The total spin of the ground state of a Heisenberg magnet on a graph of six sites and ten bonds

Site i has spin sᵢ and spin vector Sᵢ (ħ = 1). How large can the total spin of a ground state be, and how much does a larger spin cost?
  (a) H = 3S₁·S₂ + 2S₁·S₃ + 3S₁·S₄ + 3S₂·S₄ + 2S₂·S₅ + 3S₃·S₄ + 2S₃·S₅ + 4S₃·S₆ + 3S₄·S₅ + 4S₅·S₆, with all spins 1/2
  (b) H = S₁·S₂ + S₁·S₃ + S₁·S₄ + S₂·S₄ + S₂·S₅ + S₃·S₄ + S₃·S₅ + S₃·S₆ + S₄·S₅ + S₅·S₆, with all spins 1
  (c) H = S₁·S₂ + S₁·S₃ + S₁·S₄ + S₂·S₄ + S₂·S₅ + S₃·S₄ + S₃·S₅ + S₃·S₆ + S₄·S₅ + S₅·S₆, with spin 1/2 on sites 1, 2, 3 and 5; 3/2 on sites 4 and 6

Bounds are rounded outwards (lower ones down, upper ones up). Percentages come from the rounded numbers as printed.

(a) First take 3a − 2b − c, where a = (1,2)(3,4)(5,6), b = (1,2)(3,6)(4,5), c = (1,4)(2,6)(3,5) are products of singlets (↑↓ − ↓↑)/√2. Between two of them, Sᵢ·Sⱼ is −3/4 or 3/4 times the overlap if their bonds link i to j in an odd or even number of steps, and otherwise 0. So
  ⟨a|H|a⟩ = (3/4)(−3 − 3 − 4) = −15/2
  ⟨a|b⟩ = −1/2, ⟨a|H|b⟩ = (−3/8)(−3 − 3 + 2 − 4 − 3 − 4) = 45/8
  ⟨a|c⟩ = 1/4, ⟨a|H|c⟩ = (3/16)(−3 + 2 − 3 + 3 + 2 − 3 − 2 + 4 + 3 − 4) = −3/16
  ⟨b|H|b⟩ = (3/4)(−3 − 4 − 3) = −15/2
  ⟨b|c⟩ = 1/4, ⟨b|H|c⟩ = (3/16)(−3 − 2 − 3 + 3 − 2 + 3 − 2 − 4 − 3 + 4) = −27/16
  ⟨c|H|c⟩ = (3/4)(−3 − 2) = −15/4
and ⟨H⟩ = [9·(−15/2) − 12·(45/8) − 6·(−3/16) + 4·(−15/2) + 4·(−27/16) − 15/4]/[9 − 12·(−1/2) − 6·(1/4) + 4 + 4·(1/4) + 1] = −465/52 ≤ −8.9423.

Over all pairs of a group with total spin S, Σ Sᵢ·Sⱼ = [S(S+1) − Σ sᵢ(sᵢ+1)]/2. Two groups of sites whose spins add up to p and q have, at total spin S, a scalar product of at least [S(S+1) − p(p+1) − q(q+1)]/2. When a block's field μ equals one of its allowed values of S, S(S+1)/2 − μS is least there. A multiplet of spin 1 or more has a member with Σᵢ Sᵢᶻ ≥ 1. On it, write H as the sum of the left sides in
  2[S₁·S₂ − (S₁ + S₂)ᶻ] ≥ 2[(2 − 2·(3/4))/2 − 1] = −3/2
  S₃·S₆ − (S₃ + S₆)ᶻ ≥ (2 − 2·(3/4))/2 − 1 = −3/4
  S₅·S₆ − (S₅ + S₆)ᶻ ≥ −3/4
  (S₃ + S₅)·(S₄ + S₆) − (S₃ + S₄ + S₅ + S₆)ᶻ ≥ (2 − 2·2)/2 − 1 = −2
  S₁·S₂ + S₁·S₄ + S₂·S₄ ≥ (3/4 − 3·(3/4))/2 = −3/4
  (4/3)[S₁·S₃ + S₁·S₄ + S₃·S₄] ≥ (4/3)(3/4 − 3·(3/4))/2 = −1
  (2/3)[S₁·S₃ + S₁·S₄ + S₃·S₄ − (3/2)(S₁ + S₃ + S₄)ᶻ] ≥ (2/3)[(15/4 − 3·(3/4))/2 − 9/4] = −1
  (4/3)[S₂·S₄ + S₂·S₅ + S₄·S₅] ≥ −1
  (2/3)[S₂·S₄ + S₂·S₅ + S₄·S₅ − (3/2)(S₂ + S₄ + S₅)ᶻ] ≥ −1
  2[S₃·S₅ + S₃·S₆ + S₅·S₆] ≥ 2(3/4 − 3·(3/4))/2 = −3/2
  3Σᵢ Sᵢᶻ ≥ 3
The shared terms add up: 2 + 1 = 3 for S₁·S₂; −2 − (2/3)·(3/2) + 3 = 0 for S₁ᶻ, S₂ᶻ; 1 + 1 + 2 = 4 for S₃·S₆, S₅·S₆; −1 − 1 − (2/3)·(3/2) + 3 = 0 for S₃ᶻ, S₅ᶻ; −1 − 1 − 1 + 3 = 0 for S₆ᶻ; 1 + 4/3 + 2/3 = 3 for S₃·S₄, S₄·S₅, S₁·S₄, S₂·S₄; −1 − (2/3)·(3/2) − (2/3)·(3/2) + 3 = 0 for S₄ᶻ; 4/3 + 2/3 = 2 for S₁·S₃, S₂·S₅. So its energy is at least −33/4 = −8.25.

Every ground state therefore has spin 0, and reaching spin 1 costs at least −33/4 + 465/52 = 9/13 ≥ 0.6923. Numerically (uncertified) the two energies are −8.943 and −6.345, so that is 27% of the true cost.

(b) First take the state with
  S₄ + S₆ (spin 2) and S₃ + S₅ (spin 2) coupled to spin 0, with scalar product −6
  the singlet S₁·S₂ = −2
In a group of sites at its largest spin p, Sᵢ acts as sᵢ/p times the group's spin, and an inner bond gives sᵢsⱼ. A bond between separate factors of the state gives ⟨Sᵢᶻ⟩⟨Sⱼᶻ⟩. This gives ⟨H⟩ = −2 − 3/2 + 1 − 3/2 − 3/2 − 3/2 = −7.

A multiplet of spin 3 or more has a member with Σᵢ Sᵢᶻ ≥ 3. On it, write H as the sum of the left sides in
  2(−S₆ᶻ) ≥ −2
  S₁·S₂ − 2(S₁ + S₂)ᶻ ≥ (6 − 2·2)/2 − 4 = −3
  S₁·S₃ + S₁·S₄ + S₃·S₄ − 2(S₁ + S₃ + S₄)ᶻ ≥ (6 − 3·2)/2 − 4 = −4
  S₂·S₄ + S₂·S₅ + S₄·S₅ − 2(S₂ + S₄ + S₅)ᶻ ≥ −4
  S₃·S₅ + S₃·S₆ + S₅·S₆ − 2(S₃ + S₅ + S₆)ᶻ ≥ −4
  4Σᵢ Sᵢᶻ ≥ 12
Here −2 − 1·2 + 4 = 0 for S₆ᶻ; −1·2 − 1·2 + 4 = 0 for S₁ᶻ, S₂ᶻ, S₃ᶻ, S₄ᶻ, S₅ᶻ. So its energy is at least −5.

Every ground state therefore has spin at most 2, and reaching spin 3 costs at least −5 + 7 = 2. Numerically the two energies are −7.991 and −3.763, so that is 47% of the true cost.

(c) First take the state with
  S₁ + S₂ + S₃ + S₅ (spin 2) and S₄ + S₆ (spin 3) coupled to spin 1 up, with scalar product −8 and ⟨S₁ᶻ⟩ = ⟨S₂ᶻ⟩ = ⟨S₃ᶻ⟩ = ⟨S₅ᶻ⟩ = −1/4, ⟨S₄ᶻ⟩ = ⟨S₆ᶻ⟩ = 1
The moments follow from a rule: if spins p and q are coupled to total spin S with Sᶻ = S, the first has the mean z component [S(S+1) + p(p+1) − q(q+1)]/(2S + 2). This gives ⟨H⟩ = 1/4 + 1/4 − 1 − 1 + 1/4 − 1 + 1/4 − 1 − 1 − 1 = −5.

A multiplet of spin 3 or more has a member with Σᵢ Sᵢᶻ ≥ 3. On it, write H as the sum of the left sides in
  (5/6)(−S₆ᶻ) ≥ −5/4
  (5/6)[S₁·S₂ − (S₁ + S₂)ᶻ] ≥ (5/6)[(2 − 2·(3/4))/2 − 1] = −5/8
  (1/6)[S₃·(S₁ + S₆) − (5/2)(S₁ + S₃ + S₆)ᶻ] ≥ (1/6)[(35/4 − 3/4 − 6)/2 − 25/4] = −7/8
  (1/6)[S₅·(S₂ + S₆) − (5/2)(S₂ + S₅ + S₆)ᶻ] ≥ −7/8
  (1/6)[S₁·S₂ + S₁·S₄ + S₂·S₄ − (5/2)(S₁ + S₂ + S₄)ᶻ] ≥ (1/6)[(35/4 − 2·(3/4) − 15/4)/2 − 25/4] = −3/4
  (5/6)[S₁·S₃ + S₁·S₄ + S₃·S₄ − (3/2)(S₁ + S₃ + S₄)ᶻ] ≥ (5/6)[(15/4 − 2·(3/4) − 15/4)/2 − 9/4] = −5/2
  (5/6)[S₂·S₄ + S₂·S₅ + S₄·S₅ − (3/2)(S₂ + S₄ + S₅)ᶻ] ≥ −5/2
  (1/6)[S₃·S₄ + S₃·S₅ + S₄·S₅] ≥ (1/6)(3/4 − 2·(3/4) − 15/4)/2 = −3/8
  (5/6)[S₃·S₅ + S₃·S₆ + S₅·S₆ − (3/2)(S₃ + S₅ + S₆)ᶻ] ≥ −5/2
  (35/12)Σᵢ Sᵢᶻ ≥ 35/4
Here −5/6 − (1/6)·(5/2) − (1/6)·(5/2) − (5/6)·(3/2) + 35/12 = 0 for S₆ᶻ, S₁ᶻ, S₂ᶻ; 5/6 + 1/6 = 1 for S₁·S₂, S₃·S₄, S₄·S₅; 1/6 + 5/6 = 1 for S₁·S₃, S₃·S₆, S₂·S₅, S₅·S₆, S₁·S₄, S₂·S₄, S₃·S₅; −(1/6)·(5/2) − (5/6)·(3/2) − (5/6)·(3/2) + 35/12 = 0 for S₃ᶻ, S₅ᶻ, S₄ᶻ. So its energy is at least −7/2 = −3.5.

Every ground state therefore has spin at most 2, and reaching spin 3 costs at least −7/2 + 5 = 3/2 = 1.5. Numerically the two energies are −5.339 and −2.695, so that is 57% of the true cost.